A sum of squares for the Hubbard model on a star with three arms

The operator cᵢσ removes an electron of spin σ, with nᵢσ = c†ᵢσcᵢσ and nᵢ = nᵢ↑ + nᵢ↓. Summing over both spins, over all sites and over the bonds 1–2, 1–3, 1–4, H = −Σ t(c†ᵢσcⱼσ + h.c.) + Σ U nᵢ↑nᵢ↓. There are N particles. Enclose the lowest eigenvalue E₀ for
  t = 3; U = 8; N = 3

Bounds are rounded outwards (lower ones down, upper ones up). Unless stated otherwise, percentages come from the rounded numbers as printed.

The aim is to write the energy as a constant plus squares A†A, whose means cannot be negative. H is unchanged by complex conjugation, ↑ ↔ ↓ and the site permutations (2 3 4) and (2 3). Average the ground state over the group that these generate, and write ≃ between operators that then have equal means. Then H ≃ −36c†₁↑c₂↑ + 8n₁↑n₁↓ + 24n₂↑n₂↓. Take
  A₁ = 5c₁↑ − 3c₂↑ − 3c₃↑ − 3c₄↑ + 2n₁↓c₁↑ + n₂↓c₂↑ + n₃↓c₃↑ + n₄↓c₄↑
    A₁†A₁ = 25n₁↑ + 9n₂↑ + 9n₃↑ + 9n₄↑ + 24n₁↑n₁↓ − 5n₂↑n₂↓ − 5n₃↑n₃↓ − 5n₄↑n₄↓ − (15c†₁↑c₂↑ + 15c†₁↑c₃↑ + 15c†₁↑c₄↑ − 9c†₂↑c₃↑ − 9c†₂↑c₄↑ − 9c†₃↑c₄↑ + 6n₁↓c†₁↑c₂↑ + 6n₁↓c†₁↑c₃↑ + 6n₁↓c†₁↑c₄↑ − 5n₂↓c†₁↑c₂↑ + 3n₂↓c†₂↑c₃↑ + 3n₂↓c†₂↑c₄↑ − 5n₃↓c†₁↑c₃↑ + 3n₃↓c†₂↑c₃↑ + 3n₃↓c†₃↑c₄↑ − 5n₄↓c†₁↑c₄↑ + 3n₄↓c†₂↑c₄↑ + 3n₄↓c†₃↑c₄↑ − 2n₁↓n₂↓c†₁↑c₂↑ − 2n₁↓n₃↓c†₁↑c₃↑ − 2n₁↓n₄↓c†₁↑c₄↑ − n₂↓n₃↓c†₂↑c₃↑ − n₂↓n₄↓c†₂↑c₄↑ − n₃↓n₄↓c†₃↑c₄↑ + h.c.) ≃ 25n₁↑ + 27n₂↑ − 90c†₁↑c₂↑ + 54c†₂↑c₃↑ + 24n₁↑n₁↓ − 15n₂↑n₂↓ − 36n₁↑c†₁↓c₂↓ + 30n₂↑c†₁↓c₂↓ − 36n₂↑c†₂↓c₃↓ + 12n₁↑n₂↑c†₁↓c₂↓ + 6n₂↑n₃↑c†₂↓c₃↓
  A₂ = 5c†₁↑ + 3c†₂↑ + 3c†₃↑ + 3c†₄↑ − 2n₁↓c†₁↑ − n₂↓c†₂↑ − n₃↓c†₃↑ − n₄↓c†₄↑
    A₂†A₂ = 52 − 25n₁↑ − 16n₁↓ − 9n₂↑ − 5n₂↓ − 9n₃↑ − 5n₃↓ − 9n₄↑ − 5n₄↓ + 16n₁↑n₁↓ + 5n₂↑n₂↓ + 5n₃↑n₃↓ + 5n₄↑n₄↓ − (15c†₁↑c₂↑ + 15c†₁↑c₃↑ + 15c†₁↑c₄↑ + 9c†₂↑c₃↑ + 9c†₂↑c₄↑ + 9c†₃↑c₄↑ − 6n₁↓c†₁↑c₂↑ − 6n₁↓c†₁↑c₃↑ − 6n₁↓c†₁↑c₄↑ − 5n₂↓c†₁↑c₂↑ − 3n₂↓c†₂↑c₃↑ − 3n₂↓c†₂↑c₄↑ − 5n₃↓c†₁↑c₃↑ − 3n₃↓c†₂↑c₃↑ − 3n₃↓c†₃↑c₄↑ − 5n₄↓c†₁↑c₄↑ − 3n₄↓c†₂↑c₄↑ − 3n₄↓c†₃↑c₄↑ + 2n₁↓n₂↓c†₁↑c₂↑ + 2n₁↓n₃↓c†₁↑c₃↑ + 2n₁↓n₄↓c†₁↑c₄↑ + n₂↓n₃↓c†₂↑c₃↑ + n₂↓n₄↓c†₂↑c₄↑ + n₃↓n₄↓c†₃↑c₄↑ + h.c.) ≃ 52 − 41n₁↑ − 42n₂↑ − 90c†₁↑c₂↑ − 54c†₂↑c₃↑ + 16n₁↑n₁↓ + 15n₂↑n₂↓ + 36n₁↑c†₁↓c₂↓ + 30n₂↑c†₁↓c₂↓ + 36n₂↑c†₂↓c₃↓ − 12n₁↑n₂↑c†₁↓c₂↓ − 6n₂↑n₃↑c†₂↓c₃↓
  A₃ = n₂↓ − 2c†₂↓c₁↓ + 5n₂↑n₂↓
    A₃†A₃ = 4n₁↓ + n₂↓ − 4n₁↓n₂↓ + 35n₂↑n₂↓ − (2c†₁↓c₂↓ + 10n₂↑c†₁↓c₂↓ + h.c.) ≃ 4n₁↑ + n₂↑ − 4c†₁↑c₂↑ − 4n₁↑n₂↑ + 35n₂↑n₂↓ − 20n₂↑c†₁↓c₂↓
  (Σn − 3) ≃ −3 + 2n₁↑ + 6n₂↑, whose mean is 0
Let W = 3A₁†A₁ + 3A₂†A₂ + 9A₃†A₃ + 6(Σn − 3), and compare it with the energy term by term:
operator | coefficient in W | in 16H
c†₁↑c₂↑ | 3·(−90) + 3·(−90) + 9·(−4) = −576 | −576
n₁↑n₁↓ | 3·24 + 3·16 = 120 | 128
n₂↑n₂↓ | 3·(−15) + 3·15 + 9·35 = 315 | 384
n₁↑ | 3·25 + 3·(−41) + 9·4 + 6·2 = 0 | 0
n₂↑c†₁↓c₂↓ | 3·30 + 3·30 + 9·(−20) = 0 | 0
n₂↑ | 3·27 + 3·(−42) + 9 + 6·6 = 0 | 0
c†₂↑c₃↑ | 3·54 + 3·(−54) = 0 | 0
n₁↑c†₁↓c₂↓ | 3·(−36) + 3·36 = 0 | 0
n₂↑c†₂↓c₃↓ | 3·(−36) + 3·36 = 0 | 0
n₁↑n₂↑c†₁↓c₂↓ | 3·12 + 3·(−12) = 0 | 0
n₂↑n₃↑c†₂↓c₃↓ | 3·6 + 3·(−6) = 0 | 0
n₁↑n₂↑ | 9·(−4) = −36 | 0
1 | 3·52 + 6·(−3) = 138 | 0
So 16H ≃ W − 138 + 8n₁↑n₁↓ + 36n₁↑n₂↑ + 69n₂↑n₂↓. As ⟨W⟩ ≥ 0 and products of n's have means in [0, 1] and the other terms in [−½, ½], E₀ ≥ −69/8 = −8.625.

For an upper bound, take the state (unnormalized; a ket lists its sites' occupations 0, ↑, ↓ or 2, and its own creation operators stand in the order of those sites, ↑ before ↓):
  2|2↑00⟩ − |20↑0⟩ − 2|↑↑↓0⟩ − 2|↑↑0↓⟩ − |↑↓↑0⟩ + 2|↑0↑↓⟩ − |↑0↓↑⟩ + 3|↓↑↑0⟩ + 2|↓↑0↑⟩ + |0↑20⟩ + 3|0↑↑↓⟩ − 2|0↑↓↑⟩ on sites 1, 2, 3 and 4, with ⟨c†₁↑c₂↑⟩ = ⟨c†₁↓c₃↓⟩ = 11/46, ⟨c†₁↓c₂↓⟩ = ⟨n₃↑n₃↓⟩ = 1/46, ⟨c†₁↑c₃↑⟩ = 7/23, ⟨c†₁↑c₄↑⟩ = 4/23, ⟨c†₁↓c₄↓⟩ = 15/46, ⟨n₁↑n₁↓⟩ = 5/46, ⟨n₂↑n₂↓⟩ = ⟨n₄↑n₄↓⟩ = 0
This gives −12·(11/46) − 6·(1/46) − 6·(7/23) − 6·(4/23) − 6·(15/46) = −180/23 from the hopping and 8·(5/46) + 8·(1/46) = 24/23 from the interaction. So ⟨H⟩ = −156/23 ≤ −6.7826.

Hence −8.625 ≤ E₀ ≤ −6.7826, a gap of 24% of the energy that the trial state gains by hopping (7.826). Numerically (uncertified) E₀ ≈ −7.7536, so the upper bound has 53% of the slack. Of the unrounded lower bound's slack in the ground state, in shares rounded to add up, the squares in turn hold 12%, 22%, 29%, and the leftover terms 37%.